Second-order bounds on the double occupancy of S5 in NH₂CHCHCHS

C₃H₅NS is the planar all-trans zigzag NH₂–CH–CH–CH–S, numbered 1 to 5 in that order. Its chain bonds lie in the yz plane at ±30° to +y, with the even atoms towards +z, and all its angles are 120°. It has N1–C2 = 1.36, C2–C3 = 1.38, C3–C4 = 1.43, C4–S5 = 1.66, N–H = 1.01 and C–H = 1.09 Å. Ĥ is the Coulomb Hamiltonian of 6 π electrons (40 more are frozen) in 5 orbitals: π₁² π₂² π₃² of Hartree–Fock (RHF) in cc-pVDZ, and the 2 virtual π combinations closest to the STO-3G space. Its rounded integrals define a finite-basis problem, not the continuum one. Energies are in Eh, with totals counted from E(RHF) = −568.471 Eh. The Fock levels are π₁ −0.539 (57% on N1), π₂ −0.418 (34% on C4), π₃ −0.289 (45% on S5), π₄ 0.146 (38% on C4) and π₅ 0.341 (40% on C3). Percentages are uncertified weights of orbitals on atoms and, below, of vectors in excitations i → a of the RHF determinant (only the largest are listed).

ψ is the lowest of 50 ¹A′ states (in Cs), and A is the double occupancy of S5, n↑n↓ in its atomic π orbital. Operators are projected on these states. Atomic orbitals are the valence STO-3G functions, projected on the active orbitals and Löwdin-orthogonalized. Enclose ⟨A⟩ in ψ with a width quadratic in the error of the trial states φ: Ritz vectors in the Hartree–Fock determinant's Krylov spaces. A sharp floor under the second level may be used. Bounds are rounded outwards. Widths are taken from the printed bounds; other table entries, intermediate steps and diagnostics use unrounded values.

As exceptions, shares of the width and ratios quoted in the text come from the printed numbers. The bound s on the sine of φ's angle to ψ is rounded up.

On the ¹A′ states, verified factorizations give A₋ = 0 ≤ A ≤ A₊ = 1. The second ¹A′ level (84% π₃ → π₄), rounded down, is β = 0.202. A verified Cholesky factorization of Ĥ − β plus a rank-one term proves that only ψ lies below it (this step needs the whole matrix, and is not timed below). Let E and a be the means in φ, r = (Ĥ − E)φ, σ = ‖r‖ and f = (A − a)φ. By Temple and Eckart, the sine of φ's angle to ψ is at most s = σ/√(σ² + (β − E)²).

For x ⊥ φ, subtracting [Ĥ, |x⟩⟨φ| − |φ⟩⟨x|] from A leaves ⟨A⟩ unchanged since ψ is an eigenstate (the hypervirial theorem). In φ, the mean becomes a′ = a − 2⟨r, x⟩ and the spread ρ = ‖f − Kx‖, where K is Ĥ − E projected off φ. Splitting ψ along and across φ then puts ⟨A⟩ between a′ ∓ 2sρ + s²(A∓ − a′ ∓ 2σ‖x‖), and solving Kx ≈ f removes the term linear in s.

Krylov 6 has E = −0.0380 and σ = 0.006679, so s = 0.006679/√(0.006679² + 0.2400²) ≈ 0.0279. It has a = 0.372253, ‖f‖ = 0.4834 and ⟨r, f⟩ = 7.37×10⁻⁵. On f, K has mean 0.32204 and root mean square 0.33876, so the best multiple is x = (0.32204/0.33876²) f = 2.81 f, with ρ = 0.4834×√(1 − (0.32204/0.33876)²) ≈ 0.150. With x minimizing ρ among m vectors f, Kf, …:
m | ms | ρ | ‖x‖ | a′ | 2sρ | lower | upper
0 | – | 0.483 | 0 | 0.372253 | 0.0269 | 0.345 | 0.400
1 | 0.6 | 0.150 | 1.36 | 0.371839 | 0.00835 | 0.363 | 0.381
2 | 2 | 0.0700 | 1.57 | 0.370819 | 0.00389 | 0.3666 | 0.3753
4 | 3 | 0.0213 | 1.67 | 0.370084 | 0.00119 | 0.3685 | 0.3718
8 | 4 | 0.000962 | 1.68 | 0.369975 | 5.35×10⁻⁵ | 0.36961 | 0.37054
16 | 6 | 8.54×10⁻⁷ | 1.68 | 0.369970 | 4.75×10⁻⁸ | 0.36966 | 0.37048

At m = 8 the bounds are 0.369975 − 5.35×10⁻⁵ − 0.000774×(0.370 + 0.022) and 0.369975 + 5.35×10⁻⁵ + 0.000774×(0.630 + 0.022). The two terms in ρ are then 12% of the width, against 98% at m = 0. The last x is 61% π₃ → π₄, 12% π₂ → π₄ and 7.3% π₂ π₃ → π₄², and its largest contributions to a′ − a are −0.0040 (π₃ → π₄), 0.00082 (π₂ → π₅) and 0.00081 (π₂ π₃ → π₄²).

Diagonalization gives 0.369981, from which these errors are counted. Each row uses the first m within 15% of its best width (before clipping to A's range), and the last column divides its width by 0.135, the distance from RHF's 0.505 to the uncertified true 0.370 (A₋ or A₊ marks a bound no better than that):
φ | dimension | σ | s | error of a | of the last a′ | width at m = 0 | m used | lower | upper | relative width
RHF | 1 | 0.169 | 0.642 | 0.14 | −0.016 | 1.0 | 4 | A₋ | A₊ | 7.4
Krylov 2 | 2 | 0.0598 | 0.247 | 0.088 | −0.0024 | 0.56 | 8 | 0.331 | 0.420 | 0.66
Krylov 4 | 4 | 0.0215 | 0.0895 | 0.036 | −0.00041 | 0.19 | 8 | 0.3658 | 0.3755 | 0.072
Krylov 6 | 6 | 0.00668 | 0.0279 | 0.0023 | −1.1×10⁻⁵ | 0.055 | 8 | 0.36961 | 0.37054 | 0.0069
Krylov 8 | 8 | 0.00163 | 0.00680 | −6.1×10⁻⁵ | −6.7×10⁻⁷ | 0.014 | 16 | 0.369963 | 0.370011 | 0.00036

From Krylov 2 to Krylov 8, s falls 36-fold, the plain width 40-fold and the corrected one 1900-fold. The RHF value, 0.5049902, is first excluded by Krylov 2, and Krylov 8 proves that correlation in this space lowers ⟨A⟩ by 0.134979 to 0.135028.

Changing C2–C3 from 1.38 Å, with new orbitals, Krylov 8 gives:
C2–C3 | RHF | range | s | m | ρ | a′ | lower | upper
1.20 Å | 0.48 | [0, 1] | 0.0052 | 16 | 3.8×10⁻⁷ | 0.340015 | 0.340005 | 0.340033
1.50 Å | 0.53 | [0, 1] | 0.0092 | 16 | 7.6×10⁻⁷ | 0.394259 | 0.394225 | 0.394311
1.70 Å | 0.57 | [0, 1] | 0.016 | 16 | 9.9×10⁻⁷ | 0.45547 | 0.45535 | 0.45561

So ⟨A⟩ rises at each step from 1.20 Å to 1.70 Å.